Lowest level of a polyomino of 19 squares with repulsive and attractive walls

· · · A · B · ·
· · C D E F G ·
H I J K L M N O
P Q · R S · · ·

In the union of these 19 unit squares, a particle has the energy ∫|∇ψ|² + ∮αψ², so that ∂ψ/∂n + αψ = 0 on the boundary. Here α = −0.5 along the bottom of J and the top of E; and α = 1 on every other wall. Bound the lowest eigenvalue λ, in the continuum, and decide its sign. How does λ respond to a change of one wall?

Bounds are rounded outwards (lower ones down, upper ones up). Gaps come from the printed numbers.

A constant ψ gives λ ≤ (1×26 − 0.5×2)/19 = 25/19. Along a straight run of squares, the energy per unit probability is at least the lowest level of an interval with the same length and end coefficients.

direction | runs | length | α at the ends | level ≥
along x | A, B | 1 | 1, 1 | 1.707
along x | CDEFG | 5 | 1, 1 | 0.208
along x | HIJKLMNO | 8 | 1, 1 | 0.099
along x | PQ, RS | 2 | 1, 1 | 0.740
along y | ADKR | 4 | 1, 1 | 0.289
along y | BFM | 3 | 1, 1 | 0.434
along y | CJ | 2 | −0.5, 1 | −0.190
along y | ELS | 3 | −0.5, 1 | −0.232
along y | GN, HP, IQ | 2 | 1, 1 | 0.740
along y | O | 1 | 1, 1 | 1.707

No square's two runs are cheaper than L's, so slicing gives λ ≥ −0.133.

From above, try a piecewise bilinear ψ with these corner values:

 ·  ·  ·  5  3  3  4  ·  ·
 ·  ·  5 10 15 14  8  4  ·
 2  4  9 16 19 17 11  5  1
 3  6 10 15 16 12  7  4  2
 2  4  2  5  9  5  ·  ·  ·

Summed over A to S, ∫|∇ψ|² = (496 + 424 + 370 + 250 + 88 + 270 + 178 + 52 + 136 + 220 + 52 + 154 + 304 + 168 + 58 + 52 + 192 + 480 + 390)/6 = 2167/3 and ∫ψ² = (2686 + 2092 + 3784 + 8224 + 9550 + 5760 + 1852 + 532 + 1960 + 5734 + 9826 + 9292 + 5122 + 1722 + 352 + 532 + 1176 + 4794 + 4164)/36 = 39577/18. The integral of ψ² is 1106/3 where α = −0.5 and 1023 where α = 1. So λ ≤ 28098/39577 ≤ 0.7100.

Hersch's method gives each shared edge its own number p, and adds p∫ψ² over that edge to the energy on one side and −p∫ψ² on the other, which changes nothing in total. Each square then separates into intervals with these Robin coefficients at their ends (α at walls), and λ is at least the lowest square's level. The table gives each interval's two coefficients and its ground state, with rounded constants and coordinates measured within the square, and adds up the exact levels, each rounded down.

square | x ends: ground state | y ends: ground state | level ≥
A | (1, 1): cos(1.31x − 0.65) | (−1.07, 1): cosh(1.08(1−y) + 1.6) | 1.707 − 1.166 = 0.541
B | (1, 1): cos(1.31x − 0.65) | (−1.07, 1): cosh(1.08(1−y) + 1.6) | 1.707 − 1.166 = 0.541
C | (1, −0.35): sin(0.496x + 0.46) | (−0.33, 1): sin(0.526(1−y) + 0.48) | 0.245 + 0.276 = 0.521
D | (0.35, −0.41): cosh(0.456x + 1.0) | (−0.03, 1.07): cos(0.859y + 0.035) | −0.208 + 0.738 = 0.530
E | (0.41, 0.7): cos(1.00x − 0.39) | (0.15, −0.5): cosh(0.692y + 0.22) | 0.999 − 0.480 = 0.519
F | (−0.7, 0.63): cosh(0.723(1−x) + 1.3) | (0.22, 1.07): cos(1.02y − 0.21) | −0.523 + 1.042 = 0.519
G | (−0.63, 1): sinh(0.481(1−x) + 0.52) | (0.02, 1): cos(0.875y − 0.023) | −0.232 + 0.765 = 0.533
H | (1, −0.68): sinh(0.571x + 0.65) | (0.09, 1): cos(0.923y − 0.097) | −0.326 + 0.851 = 0.525
I | (0.68, −1): cosh(1.05x + 0.77) | (0.92, 1): cos(1.28y − 0.62) | −1.111 + 1.647 = 0.536
J | (1, 0.11): cos(0.936x − 0.82) | (−0.5, 0.33): cosh(0.596(1−y) + 0.62) | 0.875 − 0.355 = 0.520
K | (−0.11, 0.05): cosh(0.259(1−x) + 0.20) | (0.68, 0.03): cos(0.765y − 0.73) | −0.067 + 0.585 = 0.518
L | (−0.05, 0.33): cos(0.491x + 0.10) | (0.55, −0.15): cos(0.529y − 0.81) | 0.240 + 0.279 = 0.519
M | (−0.33, 0.62): sin(0.279(1−x) + 0.42) | (1, −0.22): sin(0.665y + 0.59) | 0.077 + 0.441 = 0.518
N | (−0.62, 1.07): sinh(0.431(1−x) + 0.43) | (1, −0.02): cos(0.845y − 0.87) | −0.186 + 0.714 = 0.528
O | (−1.07, 1): cosh(1.08(1−x) + 1.6) | (1, 1): cos(1.31y − 0.65) | −1.166 + 1.707 = 0.541
P | (1, −0.55): sinh(0.295x + 0.30) | (1, −0.09): cos(0.789y − 0.90) | −0.088 + 0.622 = 0.534
Q | (0.55, 1): cos(1.16x − 0.44) | (1, −0.92): sinh(0.905y + 1.5) | 1.337 − 0.820 = 0.517
R | (1, 0.1): cos(0.929x − 0.82) | (1, −0.68): sinh(0.571y + 0.65) | 0.863 − 0.326 = 0.537
S | (−0.1, 1): cos(0.781x + 0.13) | (1, −0.55): sinh(0.295y + 0.30) | 0.609 − 0.088 = 0.521

Hence λ ≥ 0.517, set by Q. Subdividing tightens this. Each row below uses the optimal p on its grid for the lower bound, and Rayleigh–Ritz with piecewise biquadratic functions for the upper one. The best trial state's kinetic energy is 0.400. Graded parts grow as 1:3:5:… from both ends.

parts per side | numbers p | functions | lower | upper | gap/kinetic energy | time
1 | 24 | 105 | 0.524 | 0.605 | 20% | 9 ms
2 equal | 124 | 361 | 0.557 | 0.595 | 9.5% | 20 ms
4 graded | 552 | 1329 | 0.5788 | 0.5888 | 2.5% | 50 ms
8 graded | 2320 | 5089 | 0.5850 | 0.5877 | 0.68% | 0.2 s
16 graded | 9504 | 19905 | 0.58680 | 0.58748 | 0.17% | 0.9 s

The attraction is too weak to pull λ below zero, which the printed certificate is the first to prove.

With a single wall changed, the same two methods give these enclosures of λ, for seven of the 22 walls.

wall | α | lower | upper
bottom of J | −0.5 → 0 | 0.6290 | 0.6300
top of E | −0.5 → 0 | 0.6530 | 0.6539
top of A | 1 → 0 | 0.5710 | 0.5723
bottom of PQ | 1 → 0 | 0.5692 | 0.5705
bottom of RS | 1 → 0 | 0.5046 | 0.5057
right of O | 1 → 0 | 0.5844 | 0.5857
left of B | 1 → 0 | 0.5544 | 0.5555